The best order of 7 unequal ions in a linear harmonic trap

7 classical particles move on the x axis: 3 of kind A (charge q = 1, trap energy 0.5x²), 3 of kind B (charge q = 4, trap energy 2x²) and 1 of kind C (charge q = 9, trap energy 4.5x²). A pair at distance r adds qq′/r. Find the order in the ground state, and enclose its energy E₀.

Bounds, including the cost of other orders, are rounded outwards (lower ones down, upper ones up), and the closest rival's energy down and its slack up. Percentages come from the printed bounds.

Clusters first. Write each trap energy as kx²/2. The k total 24, so Lagrange's identity bounds the trap energy below by Σ_pairs kk′r²/48, and each pair can be minimized alone.
pair | number | energy | best r | minimum
AA | 3 | (1/48)r² + 1/r | 2.884 | 0.5200
AB | 9 | (1/12)r² + 4/r | 2.884 | 2.0801
AC | 3 | (3/16)r² + 9/r | 2.884 | 4.6802
BB | 3 | (1/3)r² + 16/r | 2.884 | 8.3203
BC | 3 | (3/4)r² + 36/r | 2.884 | 18.7208
So E₀ ≥ 115.44. The sum of a triple's three such pair energies has the minimum (certified as below) AAA 1.741 (×1), ABA 4.959 (×9), ACA 10.192 (×3), ABB 13.370 (×9), ACB 26.579 (×9), BBB 27.850 (×1), BCB 49.651 (×3). Each pair lies in 5 triples, and dividing the total by 5 gives E₀ ≥ 122.65. The 35 clusters of 4, divided by 10, give 129.62. The 21 clusters of 5, divided by 10, give 135.26.

In a fixed order each pair energy is convex in x′ − x, so it lies above its tangent at trial positions, a constant force qq′/r². The particles then decouple. With G the net force on one from the others, minimizing kx²/2 − Gx gives E ≥ E_trial − Σ (kx − G)²/(2k) for that whole order. Take AABCBBA at −3.98, −3.24, −2.18, −0.41, 1.28, 2.65, 3.88. For each later particle, a row gives the distance, the pair energy and the force on that particle.
A₁ | 0.74, 1.351351, 1.826 | 1.8, 2.222222, 1.235 | 3.57, 2.521008, 0.706 | 5.26, 0.760456, 0.145 | 6.63, 0.603318, 0.091 | 7.86, 0.127226, 0.016
A₂ | 1.06, 3.773585, 3.56 | 2.83, 3.180212, 1.124 | 4.52, 0.884956, 0.196 | 5.89, 0.679117, 0.115 | 7.12, 0.140449, 0.02
B₃ | 1.77, 20.338983, 11.491 | 3.46, 4.624277, 1.336 | 4.83, 3.312629, 0.686 | 6.06, 0.660066, 0.109
C₄ | 1.69, 21.301775, 12.605 | 3.06, 11.764706, 3.845 | 4.29, 2.097902, 0.489
B₅ | 1.37, 11.678832, 8.525 | 2.6, 1.538462, 0.592
B₆ | 1.23, 3.252033, 2.644
particle | G | kx | slack
A₁ | −4.019 | −3.98 | 0.000761
A₂ | −3.189 | −3.24 | 0.00130
B₃ | −8.827 | −8.72 | 0.00143
C₄ | −3.618 | −3.69 | 0.000288
B₅ | 5.165 | 5.12 | 0.000253
B₆ | 10.618 | 10.6 | 4.05×10⁻⁵
A₇ | 3.87 | 3.88 | 5.00×10⁻⁵
The rows' pair energies sum to 7.585581 + 8.658319 + 28.935955 + 35.164383 + 13.217294 + 3.252033, and the trap adds 48.279250. The minimum for AABCBBA is therefore in [145.0886, 145.0929].

trial for AABCBBA | lower | upper | gap/E₀
equal spacing 1.3 from −4.2, matched to the equilibrium | 103 | 152 | 34%
equilibrium rounded to 0.1 | 144.66 | 145.14 | 0.33%
equilibrium rounded to 0.01 | 145.0886 | 145.0929 | 0.0030%
equilibrium rounded to 0.001 | 145.092329 | 145.092370 | 2.8×10⁻⁵%
Measured from the final upper bound, the cluster bounds leave 20%, 15%, 11% and 6.8%.

The closest rival, AABBCBA, taken at −4.05, −3.31, −2.28, −0.97, 0.71, 2.55, 3.8, has the unbalanced forces 0.02, −0.058, 0.023, 0.133, −0.23, 0.059, 0.023, so it can't go below its energy less its slack, 145.355 − 0.008 = 145.347. Certifying all 70 orders (up to reflection) at their equilibria, in interval arithmetic, took 0.2 s. The table has the lowest 14 and the highest two.
rank | order | spacings | E, at least
1 | AABCBBA | 0.75, 1.06, 1.78, 1.69, 1.37, 1.23 | 145.092365
2 | AABBCBA | 0.74, 1.03, 1.31, 1.67, 1.85, 1.25 | 145.354
3 | ABACBBA | 1.23, 0.96, 1.28, 1.69, 1.37, 1.23 | 145.476
4 | AAABCBB | 0.71, 0.61, 0.95, 1.72, 1.72, 1.45 | 145.840
5 | ABABCBA | 1.21, 0.91, 0.87, 1.66, 1.84, 1.25 | 145.936
6 | ABBACBA | 1.22, 1.34, 0.87, 1.20, 1.84, 1.25 | 145.952
7 | AABACBB | 0.74, 1.04, 0.92, 1.24, 1.71, 1.45 | 145.970
8 | AABCBAB | 0.75, 1.06, 1.77, 1.68, 0.91, 0.96 | 146.047
9 | AABBCAB | 0.74, 1.03, 1.31, 1.67, 1.32, 1.02 | 146.11
10 | AABCABB | 0.74, 1.05, 1.77, 1.21, 0.88, 1.42 | 146.16
11 | ABACBAB | 1.23, 0.96, 1.28, 1.67, 0.91, 0.96 | 146.43
12 | ABBCAAB | 1.23, 1.37, 1.68, 1.23, 0.55, 0.95 | 146.53
13 | AACBBBA | 0.79, 1.51, 1.67, 1.24, 1.34, 1.22 | 146.53
14 | ABACABB | 1.23, 0.96, 1.27, 1.21, 0.88, 1.42 | 146.55
69 | BBBAAAC | 1.39, 1.21, 0.76, 0.45, 0.47, 1.15 | 152.41
70 | BBAAABC | 1.37, 0.77, 0.44, 0.44, 0.75, 1.66 | 152.87
The first equilibrium's energy is at most 145.092366. So 145.092365 ≤ E₀ ≤ 145.092366, and the ground state is AABCBBA. Any inequivalent order costs at least 0.26 more, about 0.18% of E₀.